Grand potential of free fermions on the hyperoctagon lattice with two types of bond at T = 1/2

The infinite hyperoctagon lattice has sites A, B, C and D in each cell (r₁,r₂,r₃). With a bare letter meaning cell 0, the bonds of type 1 are the translates of A–B, A–C(1,0,0) and A–D(0,0,−1); those of type 2 are the translates of B–C, B–D and C–D(0,1,0). Spinless fermions hop with the one-particle matrix h, whose elements are −2 on type 1 and −1 on type 2, with site energies 2 measured from the chemical potential. With Boltzmann's constant 1, bound W = 1 − T ln 2 − Ω, where Ω is the grand potential per site.

Bounds are rounded outwards (lower ones down, upper ones up), and the gaps between them come from the printed numbers.

Over h's eigenvalues ε, Ω = ⟨ε⟩/2 − T⟨ln 2cosh(ε/2T)⟩. So W is the mean of g(x) = (1/2) ln cosh(√x) over the spectrum of x = h². As a sum of T ln(1 + x/ν²) over Matsubara frequencies ν, g has derivatives of alternating sign. The absolute entries of h map the site weights (3, 2, 2, 2) to (18, 14, 14, 14), at most 7 times as much, so x ≤ 49.

Summing the squares in a row of hᵏ gives the diagonal of h²ᵏ.
At A, h²: 4×2² = 16; h⁴: 16² + 3×8² + 6×2² = 472; h⁶: 80² + 3×52² + 6×12² + 6×4² + 6×2² = 15496; h⁸: 472² + 3×288² + 6×86² + 6×32² + 6×16² + 12×8² + 6×4² + 6×2² = 524560.
At B, C and D, h²: 2×2² + 2×1² = 10; h⁴: 10² + 8² + 4×4² + 2×2² + 2×1² = 238; h⁶: 52² + 44² + 2×24² + 2×23² + 2×12² + 2×6² + 8×4² + 2×2² + 2×1² = 7348; h⁸: 288² + 238² + 2×160² + 2×120² + 2×86² + 2×40² + 8×32² + 2×16² + 6×8² + 16×4² + 2×2² + 2×1² = 246934.

For k = 0, 1, …, the moments mₖ = ⟨xᵏ⟩ begin 1, 23/2, 593/2, 9385, 632681/2, 10974139, 387967573, 13927782898. The means of (49 − x)xᵏ begin 75/2, 267, 10287/2, 287049/2, 9053091/2, 149765238.

A Gauss, Radau or Lobatto rule replaces the spectrum by a few weighted nodes with the same moments up to order K, fixing none, one or both ends of x's range as nodes. The others are the roots of a polynomial that is orthogonal under the weight which vanishes at those ends. The rule integrates a Hermite interpolant of g, whose remainder has one sign, so rules with a node at 0 give lower bounds and the others upper bounds.
K = 1: Lobatto gives (75/98) g(0) + (23/98) g(49), so W ≥ 0.740.
   Gauss gives g(23/2), so W ≤ 1.350.
K = 2: Radau gives (657/1186) g(0) + (529/1186) g(593/23), so W ≥ 0.977.
   Radau gives (625/698) g(178/25) + (73/698) g(49) ≈ 0.8865 + 0.3298, so W ≤ 1.217.
K = 3: Lobatto gives 0.4824 g(0) + 0.4661 g(3429/178) + 0.05145 g(49) ≈ 0 + 0.861 + 0.162, so W ≥ 1.023.
   Gauss, from the roots of 219x² − 7967x + 26687, gives 0.7314 g(3.733) + 0.2686 g(32.65) ≈ 0.461 + 0.674, so W ≤ 1.135.
K = 4: Radau, from the roots of 26687x² − 1140351x + 7622311, gives 0.3176 g(0) + 0.4590 g(8.294) + 0.2234 g(34.44) ≈ 0 + 0.5026 + 0.5781, so W ≥ 1.080.
   Radau, from the roots of 54041x² − 1781713x + 5273533, gives 0.7012 g(3.288) + 0.28185 g(29.682) + 0.01691 g(49) ≈ 0.4019 + 0.6701 + 0.0533, so W ≤ 1.126.
K = 5: Lobatto, from the roots of x² − 39.642x + 226.12, gives 0.27424 g(0) + 0.47894 g(6.9077) + 0.23992 g(32.734) + 0.0069015 g(49) ≈ 0 + 0.4646 + 0.6032 + 0.0218, so W ≥ 1.089.
   Gauss, from the roots of 322796x³ − 17801223x² + 238002283x − 488404095, gives 0.61771 g(2.4975) + 0.19684 g(16.988) + 0.18545 g(35.661) ≈ 0.2868 + 0.3375 + 0.4895, so W ≤ 1.114.

Gaps are relative to the last row's midpoint, W ≈ 1.10, and some odd K are skipped.
K | W ≥ | W ≤ | gap/W
6 | 1.096 | 1.110 | 1.3%
7 | 1.0988 | 1.1063 | 0.68%
8 | 1.1021 | 1.1057 | 0.33%
10 | 1.1034 | 1.1047 | 0.12%
12 | 1.10383 | 1.10420 | 0.034%
14 | 1.10397 | 1.10410 | 0.012%
These rules and 14 exact moments took 0.5 s. The high-temperature series begins 23/8 − 593/48 + 1877/18 − 1536511/1440 ≈ −972.2, with growing terms. Over a range of T, K = 8 gives:
T | W ≥ | W ≤
2 | 0.588866 | 0.588868
1 | 0.872427 | 0.872526
1/2 | 1.1021 | 1.1057
1/4 | 1.243 | 1.261
1/8 | 1.317 | 1.347

The derivatives of ½√x tanh(√x/2T) and of √x alternate too. At K = 14, the first gives the energy −0.38002 ≤ ⟨H − μN⟩ ≤ −0.37913 per site, hence for the entropy s = (⟨H − μN⟩ − Ω)/T, 0.1410 ≤ s ≤ 0.1431. The second gives −0.427 ≤ Ω ≤ −0.413 at T = 0.